Spin- and valley-polarized electrons in graphene's n = 2 Landau level at ν = 4/5 with Thomas–Fermi repulsion: bounds in the thermodynamic limit

Spin- and valley-polarized electrons are restricted to graphene's n = 2 Landau level of the infinite plane, at filling ν = 4/5. In units of the magnetic length ℓ and e²/ℓ, the potential's Fourier transform is 2πf(q)/q with f = q/(1 + q), the level's form factor is F(q) exp(−q²/4) with F = 1 − (3/4) q² + (1/16) q⁴, and a uniform background cancels the q = 0 term. Bound e, the least energy per particle of a translation-invariant state.

Bounds are rounded outwards (lower ones down, upper ones up). Gaps come from the printed numbers.

A full level has the exchange energy −X, with X = ½∫ f F² exp(−q²/2) dq ≈ 0.113335 (rounded up), and uniform Hartree–Fock has e₀ = −νX ≈ −0.09067. Fourier components b_G of the local filling add Σ b_G² U(G)/(2ν), where U is the direct minus the exchange potential. These periodic states (the crystals are triangular), averaged over translations, bound e from above. Each shows its first shells with |b_G| > 0.002, with U at the unrounded G, and r collects the other shells and the rounding.
Stripes of wave number 1.2, G ≈ 1.20, 2.40, 3.60: e₀ + (5/8)·[2·0.187²·(−0.117) + 2·0.151²·(−0.050) + 2·0.101²·(−0.060) + r] ≤ −0.098, with r ≈ −9×10⁻⁵.
Hole crystal, G ≈ 1.20, 2.09, 2.41: e₀ + (5/8)·[6·0.139²·(−0.116) + 6·0.067²·(−0.032) + 6·0.047²·(−0.050) + r] ≤ −0.10023, with r ≈ −0.00033.
Two-hole bubbles, G ≈ 0.85, 1.48, 1.70: e₀ + (5/8)·[6·0.137²·(−0.065) + 6·0.053²·(−0.080) + 6·0.027²·(−0.047) + r] ≤ −0.097, with r ≈ −0.002.
Three-hole bubbles, G ≈ 0.70, 1.20, 1.39: e₀ + (5/8)·[6·0.136²·0.023 + 6·0.050²·(−0.116) + 6·0.023²·(−0.094) + r] ≤ −0.091, with r ≈ −0.0013.

The pair projector on relative angular momentum m has the Fourier transform 4π L_m(q²) exp(−q²/2), with Laguerre's L_m. A positive-definite interaction costs at least its Hartree energy less its self-energy, which for that projector is ν − (−1)^m per particle. Pairs with even m don't occur, so their energies can be changed freely, and the others can be lowered. So add any pair energies w_m with w_m ≤ 0 for odd m and P(q) = f F² + 2q Σ w_m L_m(q²) ≥ 0 for q ≥ 0. As hole pairs can't be negative, the number of pairs per particle at each odd m is also at least 2(2ν − 1)/ν = 3/2. Then e ≥ −X − (1/5) Σ_even w_m + (3/10) Σ_odd w_m.
With w₀, …, w₄ = −0.0317, 0, −0.0201, −0.0205, 0, Σ w_m L_m(x) = −0.0723 + 0.1017 x − 0.0816 x²/2! + 0.0205 x³/3!, at x = q². An exact root count shows P ≥ 0, with local minima of 5.5×10⁻⁵ at q ≈ 1.23 and 0.0076 at q ≈ 2.73. So e ≥ −0.113335 + (−1/5)·(−0.0518) + (3/10)·(−0.0205) ≥ −0.10913.
With w₀, …, w₈ = −0.0827, −0.02204, −0.04704, −0.03715, −0.01963, −0.00414, −0.00081, 0, 0.00013, Σ w_m L_m(x) = −0.21338 + 0.33061 x − 0.32618 x²/2! + 0.16599 x³/3! − 0.04338 x⁴/4! + 0.00172 x⁵/5! + 0.00283 x⁶/6! − 0.00104 x⁷/7! + 0.00013 x⁸/8!, at x = q². An exact root count shows P ≥ 0, with local minima of 1.2×10⁻⁵ at q ≈ 1.22, 0.00025 at q ≈ 2.27, 0.0023 at q ≈ 3.38 and 1.1 at q ≈ 4.64. So e ≥ −0.113335 + (−1/5)·(−0.15005) + (3/10)·(−0.06333) ≥ −0.10233.

The table gives the best such bound, with w_m to six places, as more m are used, so its rows are separate certificates that can beat the more coarsely rounded working above. It also describes the dual optimum (uncertified): the rings where P = 0, which carry all its structure factor, and its pairs per particle in each channel, which would be 8/5 without correlations.
m ≤ | e ≥ | gap | first rings, q | pairs, m = 1, 3, … | time
0 | −0.11334 | 137% | – | – | 20 ms
2 | −0.11334 | 137% | – | – | 60 ms
4 | −0.10909 | 93% | 1.23, 2.73 | 1.54, 1.50 | 0.1 s
6 | −0.10263 | 25% | 1.24, 2.38, 3.71 | 1.50, 1.50, 1.50 | 0.2 s
8 | −0.10232 | 22% | 1.22, 2.27, 3.38 | 1.50, 1.50, 1.50, 1.50 | 0.2 s
12 | −0.10232 | 22% | 1.22, 2.26, 3.37 | 1.50, 1.50, 1.50, 1.51 | 0.2 s
20 | −0.10226 | 21% | 1.21, 2.17, 2.67 | 1.50, 1.50, 1.50, 1.60 | 0.5 s
32 | −0.10224 | 21% | 1.20, 2.05, 2.41 | 1.50, 1.50, 1.50, 1.62 | 0.5 s
So −0.10224 ≤ e ≤ −0.10023, with the lower bound from the row m ≤ 32, whose own certificate isn't printed. Gaps are shares of e₀ − (−0.10023) = 0.00956, and include the trial state's error.

Other fillings, with m ≤ 20:
ν | e ≥ | e ≤ | best state tried
1/6 | −0.06085 | −0.05668 | electron crystal
1/4 | −0.07807 | −0.06260 | electron crystal
1/3 | −0.08801 | −0.07364 | two-electron bubbles
2/5 | −0.09561 | −0.07688 | two-electron bubbles
1/2 | −0.10662 | −0.08233 | stripes of wave number 1.1